Consistent marginals for a spin-(½, 5/2) Heisenberg strip with two sites, two triangles and four squares per cell

Each cell n ∈ ℤ has spins aₙ and bₙ of lengths ½ and 5/2 (ħ = 1), and

H = Σₙ [aₙ·bₙ + aₙ·aₙ₊₁ + bₙ·bₙ₊₁ + aₙ·bₙ₊₁ + bₙ·aₙ₊₂].

Bound the ground-state energy per cell, e, by requiring a cluster's density matrix to look translation invariant.

Gaps and percentages come from the printed, rounded numbers, unless stated otherwise.

On the consecutive sites b₁, a₂, b₂, a₃, b₃ (written b₁…b₃), sharing each term equally among its copies gives

K = (1/2) (a₂·b₂ + a₃·b₃ + b₁·b₂ + b₂·b₃) + a₂·a₃ + a₂·b₃ + b₁·a₃,

whose translates add up to H. The lowest sectors of K begin at −9.178 for total spin ½ (8 multiplets), −10.7094 for 3/2 (16) and −9.457 for 5/2 (21). So e ≥ −10.710 (bounds are verified and rounded outwards). Averaged over translations, the true state has the same reduced density matrix (marginal) on b₁a₂b₂ and b₂a₃b₃, and minimizing ⟨K⟩ under that condition raises the bound to −9.498. To see what matters, each row below requires one more operator to have the same mean on all its copies in the cluster. Each was picked for its gain and simplicity, from up to 13 tried at that step.

operator | copies' means in the previous optimal density matrix | e ≥ | part of the full gain so far | lost if only this row is dropped (from unrounded values)
bₙ·aₙ₊₁ | −0.74, 1.23 | −9.573 | 94% | 13%
{aₙ₊₁·bₙ, bₙ·bₙ₊₁} (anticommutator) | −7.74, −10.14 | −9.532 | 97% | 5%
aₙ·bₙ | −0.66, −0.48 | −9.510 | 99% | 2%

The multipliers of these conditions add terms that cancel between translates. Rounded, they give the certificate

K′ = 0.3 a₂·b₂ + 0.7 a₃·b₃ + a₂·a₃ + 0.5 b₁·b₂ + 0.5 b₂·b₃ + a₂·b₃ + b₁·a₃ − 0.75 b₁·a₂ + 0.75 b₂·a₃ + 0.05 {a₂·b₁, b₁·b₂} − 0.05 {a₃·b₂, b₂·b₃}.

The lowest sectors of K′ begin at −9.508 for total spin 3/2, −9.51202 for 5/2 and −8.827 for 7/2. So e ≥ −9.513. The last row's −9.510 uses the multipliers before rounding, and the full −9.498 uses all the conditions, in separate certificates.

Matrix-product states of bond dimension χ give e ≤ −8.501 (χ = 2), −8.844 (χ = 4), −9.012 (χ = 8), −9.061 (χ = 16) and −9.081 (χ = 32). The best product state found has −7.758, so the correlation energy is about 1.323. The table's three lower bounds impose no condition, equal means for the terms of H, and equal marginals. The gap from the third to −9.081 is given relative to the correlation energy.

best cluster tried of each length | states | no condition | terms of H | marginals | gap | time
b₁…b₃ | 864 | −10.710 | −9.754 | −9.498 | 32% | 0.3 s
b₁…a₄ | 1728 | −10.75001 | −9.541 | −9.262 | 14% | 0.4 s
b₁…b₄ | 10368 | −9.774 | −9.350 | −9.25001 | 13% | 4 s

Hence −9.25001 ≤ e ≤ −9.081. The lower bound comes from the marginals on b₁…b₄, by a separate certificate that is not printed. On b₁…b₄, operators outside H close 37% of the gap left at −9.350.

uncertified mean | optimum on 5 spins | on 7 | trial state
aₙ·bₙ | −0.555 | −1.458 | −1.182
aₙ·aₙ₊₁ | −0.352 | −0.292 | −0.288
bₙ·bₙ₊₁ | −6.977 | −7.292 | −6.929
aₙ·bₙ₊₁ | −0.078 | 1.250 | 0.809
bₙ·aₙ₊₂ | −1.536 | −1.458 | −1.492
bₙ·aₙ₊₁ | 0.932 | 1.250 | 1.203
{aₙ₊₁·bₙ, bₙ·bₙ₊₁} | −12.061 | −18.229 | −16.327

The optimum has entropy 3.26 bits on b₁…b₃ but 3.91 on b₁a₂b₂, a drop that no translation-invariant state can have. On b₁…b₄ the drop is 2.0 bits.